The transverse-field Ising model on a triangulated polyhedron with 11 vertices, at Γ = 4

With Pauli matrices on 11 sites, H = C − Γ Σ Xᵢ and C = Σ J ZᵢZⱼ over 27 bonds:
J = 1 on the path 1–2–…–11, 1–4, 1–8, 2–4, 2–5, 2–7, 2–8, 3–5, 4–8, 4–9, 5–7, 5–9, 6–9, 6–11, 7–10, 7–11, 8–10, 9–11
Bound the lowest energy E₀.

Bounds are rounded outwards (lower ones down, upper ones up), and the values g(b) are rounded down before they are summed. Errors come from the printed bounds.

C is least, −9, in 64 configurations, such as {1,3,7,9} down, which frustrates 2–4, 2–5, 2–8, 4–5, 4–8, 5–6, 6–11, 8–10, 10–11. So −9 − 11×4 = −53 ≤ E₀ ≤ −44, the energy with every X = 1. Give each site half of its bonds' energy, of size at most ½Σ|J|. Xᵢ anticommutes with that, so E₀ ≥ −2×√(4² + 1.5²) − 3×√(4² + 2²) − 6×√(4² + 3²) ≥ −51.961. That ignores frustration. Sharing out only 0.55C, and bounding the rest by C's minimum, E₀ ≥ −0.45×9 − 2×√(4² + 0.825²) − 3×√(4² + 1.1²) − 6×√(4² + 1.65²) ≥ −50.626.

No off-diagonal element is positive, so E₀ ≥ min Hψ/ψ over configurations, for any ψ > 0 (Barta). Take ψ = r^(C/2) with r = 0.901. If flipping site i raises C by 2bᵢ, then Hψ/ψ = Σ g(bᵢ) with g(b) = −b/2 − 4×0.901ᵇ, which is at least −5.14 at b = 6, −4.637 at 4, −4.426 at 3, −4.248 at 2, −4.104 at 1, −4 at 0, −3.94 at −1, −3.928 at −2, −3.969 at −3, −4.07 at −4, −4.477 at −6. The worst configuration at each value of C:
C | configurations | down spins of the worst | Hψ/ψ
−9 | 64 | {1,3,7,9} | 2g(6) + 2g(3) + 7g(0) ≥ −47.132
−7 | 136 | {1,2,4,6,7,9,10} | g(6) + 2g(4) + g(1) + 6g(0) + g(−1) ≥ −46.458
−5 | 262 | {1,2,3,4,6,7,9,10} | 2g(6) + g(4) + 4g(0) + 2g(−1) + 2g(−2) ≥ −46.653
−3 | 336 | {1,7,9} | 2g(6) + g(3) + 4g(0) + 3g(−2) + g(−3) ≥ −46.459
−1 | 330 | {2,6,10} | g(6) + 2g(4) + 2g(0) + 2g(−1) + 3g(−2) + g(−4) ≥ −46.148
1 | 304 | {1,2,4,5,6,7,9,10} | g(6) + g(4) + g(3) + g(0) + g(−1) + 5g(−2) + g(−4) ≥ −45.853
3 | 198 | {7,9} | 2g(6) + 3g(0) + 2g(−2) + 2g(−3) + 2g(−4) ≥ −46.214
5 | 180 | {1,6,10} | 2g(4) + g(3) + g(0) + 3g(−2) + g(−3) + 3g(−4) ≥ −45.663
7 | 100 | {1…7,9,10} | g(6) + g(4) + g(0) + g(−1) + 3g(−2) + g(−3) + 2g(−4) + g(−6) ≥ −46.087
9 | 40 | {1,7} | g(6) + g(3) + 5g(−2) + g(−3) + 2g(−4) + g(−6) ≥ −45.792
11 | 44 | {6,10} | 2g(4) + g(0) + 2g(−2) + 2g(−3) + 2g(−4) + 2g(−6) ≥ −46.162
13 | 24 | {3,6} | g(4) + g(3) + 2g(−2) + g(−3) + 5g(−4) + g(−6) ≥ −45.715
15 | 18 | {7} | g(6) + 3g(−2) + 2g(−3) + 3g(−4) + 2g(−6) ≥ −46.026
19 | 6 | {1…10} | g(4) + 2g(−2) + 2g(−3) + 2g(−4) + 4g(−6) ≥ −46.479
21 | 4 | {1} | g(3) + g(−3) + 6g(−4) + 3g(−6) ≥ −46.246
27 | 2 | {} | 2g(−3) + 3g(−4) + 6g(−6) ≥ −47.01
So Barta's bound is E₀ ≥ −47.132.

The eigenvector certifies −45.37676 ≤ E₀ ≤ −45.37675. It has mean X ≈ 0.97, and weight ≈ 0.082 on the 64 minima of C. Optimized Barta and Rayleigh bounds, with sizes counted after symmetry, and errors from that upper end relative to the 1.37675 that it gains below −44:
  log ψ ∝ C (1 parameter): −47.119 (127%) and −45.361 (1.1%)
  a weight per bond (10 parameters): −46.724 (97.9%) and −45.362 (1.1%)
  + ZᵢZⱼ at distance 2 (22 parameters, 0.1 s): −45.537 (12%) and −45.37652 (0.017%)
  + all ZᵢZⱼ (24 parameters, 0.1 s): −45.496 (8.7%) and −45.37664 (<0.01%)
  + any function of each bᵢ (41 parameters, 0.4 s): −45.399 (1.6%) and −45.37674 (<0.01%)
Minimizing ⟨H⟩ subject only to ⟨O†O⟩ ≥ 0 needs no enumeration. It gives −45.408 (2.3%; 78 moments) with O spanned by 1 and single Paulis, −45.408 (2.3%; 215 moments) with bond ZZ too and −45.37717 (0.031%; 1621 moments, 5 s) with all bond strings.

The two simple lower bounds at other fields, each retuned, with wC shared out among the sites and the rest bounded by C's minimum:
Γ | w | anticommutation ≥ | r | Barta ≥ | E₀ ≤
0.25 | 0.05 | −11.63 | 0.61 | −10.89 | −10.10
1 | 0.15 | −19.42 | 0.762 | −17.28 | −15.05
3 | 0.4 | −40.22 | 0.877 | −36.78 | −34.75
10 | 1 | −113.46 | 0.9545 | −111.52 | −110.61